Closed-form bounds for a C₂₄H₁₆ hydrocarbon with five hexagons in the Hubbard model

The molecule is C₂₄H₁₆, with the SMILES C=C1C=CC2=CC=C3C=CC=C4C(=CC5=CC=CC=C5)C=C1C2=C34. Its 24 carbons, numbered in that order, have one π orbital each, and the 28 bonds are 1–2–…–20, 21–22–23–24, 2–22, 5–23, 8–24, 12–24, 13–21 and 15–20. The Hamiltonian is H = −t Σ hᵢⱼ + U Σ nᵢ↑nᵢ↓, where hᵢⱼ = Σσ (c†ᵢσ cⱼσ + h.c.) hops along a bond. Here t = 1 and U = 2, so energies are in units of t.

We bracket E₀, the lowest energy of this finite lattice model with 24 π electrons, from the bond graph and its spectrum. Working figures are rounded, while bounds come from interval arithmetic.

Bounds are rounded outwards (lower ones down, upper ones up), and working figures to the nearest. Gaps and percentages come from the printed bounds, and a percentage after “at least” is rounded down.

The graph is bipartite, with the 12 atoms 1, 3, 5, 7, 9, 11, 13, 15, 17, 19, 22 and 24 on one sublattice and 12 on the other, so by Lieb's theorem the ground state has spin 0. Its adjacency matrix A has no zero eigenvalues, and the eigenvalues are ±x, where y = x² solves y¹² − 28y¹¹ + 337y¹⁰ − … + 36 = 0. So x = 2.5738, 2.1698, 2.0555, 1.8751, 1.5095, 1.3295, 1.2637, 1 (twice), 0.9173, 0.6379 and 0.1878. Dropping the repulsion gives E₀ ≥ −2Σx ≥ −33.040.

At half filling the repulsion equals Σ(nᵢ − 1)². Give each atom all of its repulsion and half of each hop. Its d neighbours act as one orbital with hopping √d/2, so that star's lowest energy is 0.5 − √(0.25 + d). With one of degree 1, 14 of degree 2 and nine of degree 3, E₀ ≥ −0.6181 − 14×1.0000 − 9×1.3028 = −26.3433.

Langer and Mattis's bound splits H − 12 by spin, into two copies of Tσ + 0.5Σsᵢ(nᵢσ − ½), where Tσ is one spin's hopping and sᵢ = 2nᵢ,−σ − 1 = ±1 is conserved. With s the diagonal matrix of those signs, each is at least −½tr√(A² + 0.25 − 0.5(As + sA)). Changing sign on one sublattice reverses only the last term, so by concavity it can be dropped:
E₀ ≥ 12 − tr√(A² + 0.25) ≈ 12 − 2(2.6219 + 2.2267 + 2.1154 + 1.9406 + 1.5902 + 1.4204 + 1.3590 + 2×1.1180 + 1.0447 + 0.8105 + 0.5341) = −23.7990, and the certified bound is E₀ ≥ −23.800.

For upper bounds, let the two spins fill the negative levels of −A with opposite staggered potentials ±Δ. At Δ = 0.2, with ω = √(x² + Δ²), each eigenvalue ±x contributes −x²/ω to the hopping energy and Δ/ω to the total staggered moment.

x | eigenvalues | ω | x²/ω | Δ/ω
2.5738 | 2 | 2.5816 | 2.5660 | 0.0775
2.1698 | 2 | 2.1790 | 2.1606 | 0.0918
2.0555 | 2 | 2.0652 | 2.0458 | 0.0968
1.8751 | 2 | 1.8857 | 1.8646 | 0.1061
1.5095 | 2 | 1.5227 | 1.4964 | 0.1313
1.3295 | 2 | 1.3445 | 1.3147 | 0.1488
1.2637 | 2 | 1.2794 | 1.2482 | 0.1563
1.0000 | 4 | 1.0198 | 0.9806 | 0.1961
0.9173 | 2 | 0.9388 | 0.8963 | 0.2130
0.6379 | 2 | 0.6685 | 0.6087 | 0.2992
0.1878 | 2 | 0.2744 | 0.1285 | 0.7289

The hopping energy is −32.5820, and the moment per atom is m = 0.20349. Each atom's double occupancy is (1 − mᵢ²)/4, and uneven moments only lower the total, so this spin-density wave's repulsion is at most 12(1 − m²) ≈ 11.5031, and E₀ ≤ −21.078. A self-consistent unrestricted determinant reaches −21.178, with |n↑ − n↓| = 0.66 (1), 0.48 (14), 0.35 (21), 0.28 (3), 0.26 (4), 0.24 (2), 0.21 (7, 22), 0.20 (9, 11, 13, 16, 20), 0.18 (6, 18), 0.17 (5), 0.15 (23), 0.14 (10, 12, 17, 19), 0.13 (15), 0.11 (8) and 0.10 (24) on the atoms in brackets.

The free determinant Φ can also be mixed with Σ(nᵢ↑ − ½)(nᵢ↓ − ½)Φ. Φ's bond orders pᵢⱼ = (sign A)ᵢⱼ run from 0.410 on 2–22 to 0.789 on 3–4. Before rounding, they have Σp⁴ = 4.1101 over all pairs and Σp³ = 6.2504 over bonds. By Wick's theorem the new state has norm² v = (24 + 2×4.1101)/16 = 2.0138, and lies (33.0398 + 2×6.2504)/(4v) = 5.6536 above Φ. This two-state mixture has about −21.0398 + 2.8268 − √(2.8268² + 4v), and gives E₀ ≤ −22.218.

With the two-state mixture, −23.800 ≤ E₀ ≤ −22.218, a gap of 7.1% of that state's binding energy from separate atoms. A matrix-product state of bond dimension 200 reaches −22.606, so at least 24% of that gap is on the upper side. The ground state is also a trial state at any other U′, with energy E₀ + (U′ − 2)D, where D = Σ⟨nᵢ↑nᵢ↓⟩. Langer and Mattis's bound is −30.252 at U′ = 0.5 and −18.073 at U′ = 4, so (−18.073 + 22.606)/2 ≤ D ≤ (−22.606 + 30.252)/1.5. The mean double occupancy D/24 therefore lies between 0.094 and 0.213.